Replacing the long-range repulsion in a C₈H₆ hydrocarbon with one triangle and one pentagon by a short-range lower bound

The molecule is C₈H₆, with the SMILES C=CC1=C2C=CC=C21. Its eight carbons, numbered in that order, have one π orbital each, and the nine bonds are 1–2–…–8, 3–8 and 4–8. The Hamiltonian is H = −Σ tᵢⱼhᵢⱼ + U Σ nᵢ↑nᵢ↓ + Σ Vᵢⱼ(nᵢ − 1)(nⱼ − 1), where hᵢⱼ = Σσ (c†ᵢσ cⱼσ + h.c.) hops along a bond. The hopping tᵢⱼ is 2.6 eV on 1–2, 2.2 eV on 2–3 and 4–8, and 2.4 eV on the other bonds, with U = 11.13 eV. The geometry is idealized as flat, with bonds of 1.4 Å, regular rings, radial bonds from the rings and 120° angles in the chains; 1–2–3–8 is trans. The last sum has each pair of atoms once. At r Å apart, Vᵢⱼ is the Mataga–Nishimoto form U/(1 + Ur/14.4) rounded to 0.01 eV, which at the shortest distances gives 5.35 eV at 1.40 Å, 4.05 eV at 2.265 Å and 3.87 eV at 2.425 Å.

E₀ is the lowest energy of this finite Pariser–Parr–Pople model with eight π electrons. How much of the repulsion can a short-range model keep, while staying below it as an operator?

Bounds are rounded outwards (lower ones down, upper ones up), and the uniform repulsion W is rounded down. Errors come from the printed numbers.

Up to one-body terms the repulsion is ½Σᵢⱼ Vᵢⱼnᵢnⱼ, with Vᵢᵢ = U. Its rows are:
atom 1: 11.13, 5.35, 3.87, 3.10, 2.42, 2.09, 2.22, 2.81
atom 2: 5.35, 11.13, 5.35, 3.60, 2.67, 2.38, 2.67, 3.60
atom 3: 3.87, 5.35, 11.13, 5.35, 3.53, 3.09, 3.53, 5.35
atom 4: 3.10, 3.60, 5.35, 11.13, 5.35, 4.05, 4.05, 5.35
atom 5: 2.42, 2.67, 3.53, 5.35, 11.13, 5.35, 4.05, 4.05
atom 6: 2.09, 2.38, 3.09, 4.05, 5.35, 11.13, 5.35, 4.05
atom 7: 2.22, 2.67, 3.53, 4.05, 4.05, 5.35, 11.13, 5.35
atom 8: 2.81, 3.60, 5.35, 5.35, 4.05, 4.05, 5.35, 11.13

Put xᵢ = nᵢ − ρᵢ, with ρ = (0.99, 1, 0.88, 0.98, 1.09, 0.99, 1.09, 0.98) rounded from the density of H's numerical ground state and adjusted so that Σxᵢ = 0; all eigenvalues below are on such neutral vectors. If V − W is positive semidefinite on them, dropping ½x·(V − W)x can only lower the energy. This is Onsager's argument, and it leaves the repulsion W and a one-body potential. The simpler model's ground state, tried in the full H, also gives an upper bound. A uniform on-site W can be as large as V's least eigenvalue, 4.681 eV, whose charge pattern is (0.13, −0.37, 0.57, −0.37, 0.33, −0.30, 0.31, −0.31). With W = 4.68 eV, the dropped term's mean in H's numerical ground state is spread over V's eigenvectors as follows.

eigenvalue v | ⟨x²⟩ along it | ½(v − 4.68)⟨x²⟩
4.681 | 0.6111 | 0.0003
4.969 | 0.4864 | 0.070
5.122 | 0.5092 | 0.113
6.016 | 0.4636 | 0.310
7.874 | 0.2366 | 0.378
8.569 | 0.2140 | 0.416
13.184 | 0.0829 | 0.352

A small semidefinite program then chooses, for each of two ranges, a W that is positive semidefinite on neutral vectors and makes that mean nearly least, and V − W ⪰ 0 is checked exactly after rounding. The table has each entry where some W isn't 0.

atom or pair | V | W on-site | W up to one bond
1 | 11.13 | 7.35 | 7.59
2 | 11.13 | 3.62 | 6.22
3 | 11.13 | 4.44 | 6.12
4 | 11.13 | 4.79 | 6.78
5 | 11.13 | 4.98 | 6.89
6 | 11.13 | 4.60 | 6.58
7 | 11.13 | 4.74 | 7.14
8 | 11.13 | 5.06 | 6.48
1–2 | 5.35 | 0 | 1.34
2–3 | 5.35 | 0 | 0.72
3–4 | 5.35 | 0 | 1.14
3–8 | 5.35 | 0 | 1.10
4–5 | 5.35 | 0 | 1.22
4–8 | 5.35 | 0 | 0.99
5–6 | 5.35 | 0 | 1.11
6–7 | 5.35 | 0 | 1.27
7–8 | 5.35 | 0 | 1.22

Each interacting model's energy is certified by Cholesky factorization in every spin sector, in about 2.5 s. The best determinant found, which breaks spin symmetry with |n↑ − n↓| up to 0.52, gives −13.913 eV, which is 1.994 eV above the last row's upper bound. Errors are measured from that bound, as shares of this correlation energy.

W | largest eigenvalue of V − W | dropped term's mean in H's state | Σ⟨nᵢ↑nᵢ↓⟩ in the simpler model | E₀ ≥ | E₀ ≤ | lower bound's error
none (Hartree) | 13.18 | 7.732 | 2.01 | −25.768 | −13.767 | 495%
uniform on-site | 8.50 | 1.639 | 1.47 | −17.717 | −15.710 | 91%
on-site | 8.28 | 1.355 | 1.43 | −17.409 | −15.736 | 75%
up to one bond | 4.79 | 0.414 | 1.36 | −16.340 | −15.887 | 22%
all of V | 0.00 | 0.000 | 1.32 | −15.908 | −15.907 | –

Cutting V off in the fluctuations x, while keeping the one-body potential, isn't safe. Taking U alone or U and the bonds' Vᵢⱼ as W leaves least eigenvalues of −6.45 and −8.76 eV in V − W, and gives energies of about −10.666 and −16.026 eV, the first of which is above E₀.